Thermal correlation of the spin-½ Ising ferromagnet in a tilted field on the orthogonal-dimer chain at T = 4

The infinite orthogonal-dimer chain has sites A, B, C and D in each cell (x). With a bare letter meaning cell 0, the bonds of type 1 are the translates of A–B, A–C, B–D and C–D; those of type 2 are the translates of A–D(−1) and B–C. Each site has Pauli matrices X, Y, Z, and H is the sum of −ZᵢZⱼ over bonds of type 1, −(1/2) ZᵢZⱼ over bonds of type 2 and −Xᵢ − Zᵢ over sites. Bound ⟨Z₁Z₂⟩, where spin 1 is on A and spin 2 is on B, in any equilibrium state at temperature T = 4 that has all of H's symmetries.

Bounds are rounded outwards (lower ones down, upper ones up), unless marked "about". Gaps come from the printed numbers.

In equilibrium no local operator a can lower the free energy, which gives the energy–entropy balance ⟨a†[H,a]⟩/T ≥ ⟨a†a⟩ ln(⟨a†a⟩/⟨aa†⟩). The right side is convex, and so at least its tangent (1 + t)⟨a†a⟩ − c⟨aa†⟩ whenever c ≥ eᵗ.

Number the nearby sites 3 = C, 4 = D(−1), 5 = D. Then [H, X₁] = −2iY₁Z₂ − 2iY₁Z₃ − iY₁Z₄ − 2iY₁ and [H, Z₁] = 2iY₁, and so on. Symmetry, with complex conjugation, reduces the averages needed below to m₁ = ⟨Z₁Z₂⟩, m₂ = ⟨X₂⟩, m₃ = ⟨Z₂⟩, m₄ = ⟨Z₂Z₃⟩, m₅ = ⟨Z₁⟩, m₆ = ⟨X₁⟩, m₇ = ⟨X₁Z₂⟩, m₈ = ⟨Z₁X₂⟩, m₉ = ⟨Z₁Z₂Z₃⟩, m₁₀ = ⟨Z₁Z₄⟩, m₁₁ = ⟨Z₁Z₂Z₄⟩, m₁₂ = ⟨Z₂Z₄⟩, m₁₃ = ⟨Z₁Z₂Z₅⟩ and m₁₄ = ⟨Z₁Z₅⟩. Each inequality is scaled to whole numbers.

For a lower bound:
a = −iY₂ − Z₂ has ⟨a†a⟩ = 2 + 2m₂, ⟨aa†⟩ = 2 − 2m₂ and ⟨a†[H,a]⟩ = 4 + 4m₁ + 4m₂ + 2m₃ + m₄, and with t = 1/2, c = 5/3 gives 16 + 12m₁ − 64m₂ + 6m₃ + 3m₄ ≥ 0.
a = X₁ − X₁Z₂ − iY₁ + iY₁Z₂ has ⟨a†a⟩ = 4 − 4m₁ − 4m₃ + 4m₅, ⟨aa†⟩ = 4 + 4m₁ − 4m₃ − 4m₅ and ⟨a†[H,a]⟩ = 8m₁ + 4m₂ + 8m₃ − 8m₄ + 4m₅ + 4m₆ − 4m₇ + 4m₈ − 8m₉ + 4m₁₀ − 4m₁₁ − 4m₁₂, and with t = 1/2, c = 5/3 gives 2 + 44m₁ + 3m₂ + 4m₃ − 6m₄ − 35m₅ + 3m₆ − 3m₇ + 3m₈ − 6m₉ + 3m₁₀ − 3m₁₁ − 3m₁₂ ≥ 0.
a = X₂ + iY₂ + Z₁X₂ + iZ₁Y₂ has ⟨a†a⟩ = 4 − 4m₁ − 4m₃ + 4m₅, ⟨aa†⟩ = 4 + 4m₁ + 4m₃ + 4m₅ and ⟨a†[H,a]⟩ = −16 + 20m₁ + 4m₂ + 12m₃ + 4m₄ − 24m₅ + 4m₆ − 4m₇ + 4m₈ + 4m₉ + 8m₁₃ − 8m₁₄, and with t = −1/2, c = 5/8 gives −7 + 19m₁ + 2m₂ + 15m₃ + 2m₄ − 11m₅ + 2m₆ − 2m₇ + 2m₈ + 2m₉ + 4m₁₃ − 4m₁₄ ≥ 0.
a = X₁ + X₁Z₂ + iY₁ + iY₁Z₂ has ⟨a†a⟩ = 4 − 4m₁ + 4m₃ − 4m₅, ⟨aa†⟩ = 4 + 4m₁ + 4m₃ + 4m₅ and ⟨a†[H,a]⟩ = −16 + 24m₁ + 4m₂ − 24m₃ − 8m₄ + 12m₅ + 4m₆ + 4m₇ − 4m₈ + 8m₉ + 4m₁₀ + 4m₁₁ − 4m₁₂, and with t = −1/2, c = 5/8 gives −7 + 21m₁ + 2m₂ − 11m₃ − 4m₄ + 15m₅ + 2m₆ + 2m₇ − 2m₈ + 4m₉ + 2m₁₀ + 2m₁₁ − 2m₁₂ ≥ 0.
a = X₁X₂ + iX₁Y₂ + iY₁X₂ − Y₁Y₂ has ⟨a†a⟩ = 4 + 4m₁ − 4m₃ − 4m₅, ⟨aa†⟩ = 4 + 4m₁ + 4m₃ + 4m₅ and ⟨a†[H,a]⟩ = −16 + 4m₁ + 4m₂ + 4m₃ + 12m₄ + 4m₅ + 4m₆ − 4m₇ − 4m₈ − 12m₉ + 4m₁₀ − 4m₁₁ + 4m₁₂ − 8m₁₃ + 8m₁₄, and with t = −1, c = 3/8 gives −5 + 5m₁ + 2m₂ + 5m₃ + 6m₄ + 5m₅ + 2m₆ − 2m₇ − 2m₈ − 6m₉ + 2m₁₀ − 2m₁₁ + 2m₁₂ − 4m₁₃ + 4m₁₄ ≥ 0.
Added with weights 2, 9, 12, 26, 12, these make −276 + 1254m₁ − m₂ + 2m₃ − 56m₄ + 3m₅ + 127m₆ − 23m₇ − 25m₈ + 2m₉ + 103m₁₀ + m₁₁ − 55m₁₂ ≥ 0. As no m exceeds 1 in size, m₁ ≥ −61/627, about −0.097.

For an upper bound:
a = X₂ + iY₂ − Z₁X₂ − iZ₁Y₂ has ⟨a†a⟩ = 4 + 4m₁ − 4m₃ − 4m₅, ⟨aa†⟩ = 4 − 4m₁ + 4m₃ − 4m₅ and ⟨a†[H,a]⟩ = 12m₁ + 4m₂ − 4m₃ + 4m₄ − 8m₅ + 4m₆ − 4m₇ − 4m₈ − 4m₉ − 8m₁₃ + 8m₁₄, and with t = 1, c = 11/4 gives 3 − 16m₁ + m₂ + 18m₃ + m₄ − 5m₅ + m₆ − m₇ − m₈ − m₉ − 2m₁₃ + 2m₁₄ ≥ 0.
a = X₂ − iY₂ + Z₁X₂ − iZ₁Y₂ has ⟨a†a⟩ = 4 + 4m₁ + 4m₃ + 4m₅, ⟨aa†⟩ = 4 − 4m₁ − 4m₃ + 4m₅ and ⟨a†[H,a]⟩ = 16 + 28m₁ + 4m₂ + 20m₃ + 4m₄ + 24m₅ + 4m₆ + 4m₇ + 4m₈ + 4m₉ + 8m₁₃ + 8m₁₄, and with t = 2, c = 15/2 gives 22 − 35m₁ + m₂ − 37m₃ + m₄ + 24m₅ + m₆ + m₇ + m₈ + m₉ + 2m₁₃ + 2m₁₄ ≥ 0.
a = X₁ + X₁Z₂ − iY₁ − iY₁Z₂ has ⟨a†a⟩ = 4 + 4m₁ + 4m₃ + 4m₅, ⟨aa†⟩ = 4 − 4m₁ + 4m₃ − 4m₅ and ⟨a†[H,a]⟩ = 16 + 24m₁ + 4m₂ + 24m₃ + 8m₄ + 20m₅ + 4m₆ + 4m₇ + 4m₈ + 8m₉ + 4m₁₀ + 4m₁₁ + 4m₁₂, and with t = 2, c = 15/2 gives 22 − 36m₁ + m₂ + 24m₃ + 2m₄ − 37m₅ + m₆ + m₇ + m₈ + 2m₉ + m₁₀ + m₁₁ + m₁₂ ≥ 0.
Added with weights 13, 9, 4, these make 325 − 667m₁ + 26m₂ − 3m₃ + 30m₄ + 3m₅ + 26m₆ + 4m₉ + 4m₁₀ + 4m₁₁ + 4m₁₂ − 8m₁₃ + 44m₁₄ ≥ 0. As no m exceeds 1 in size, m₁ ≤ 481/667, about 0.721.

Imposing this for every a on k connected sites, at 12 equally spaced t up to ±1.1, with stationarity and positive density matrices on k + 1 sites, is a semidefinite program. Gaps are relative to a 14-site cluster's uncertified 0.38.
k | shapes of k sites | unknown averages | m₁ ≥ | m₁ ≤ | gap | time
1 | 2 | 17 | 0.008 | 0.994 | 259% | 0.1 s
2 | 3 | 60 | 0.267 | 0.577 | 82% | 0.6 s
3 | 3 | 278 | 0.325 | 0.479 | 41% | 10 s

At k = 3, the range is [−0.750, 0.920] without the balance inequalities, [0.324, 0.920] with only the negative t, [0.191, 0.481] with only the positive t, and [0.311, 0.575] with four t up to ±0.9. Leaving out stationarity gives [0.313, 0.488]. At other temperatures, with the t spaced to suit, it is [0.066, 0.072] at T = 16, [0.140, 0.172] at T = 8, [0.690, 0.920] at T = 2 and [0.906, 0.920] at T = 1.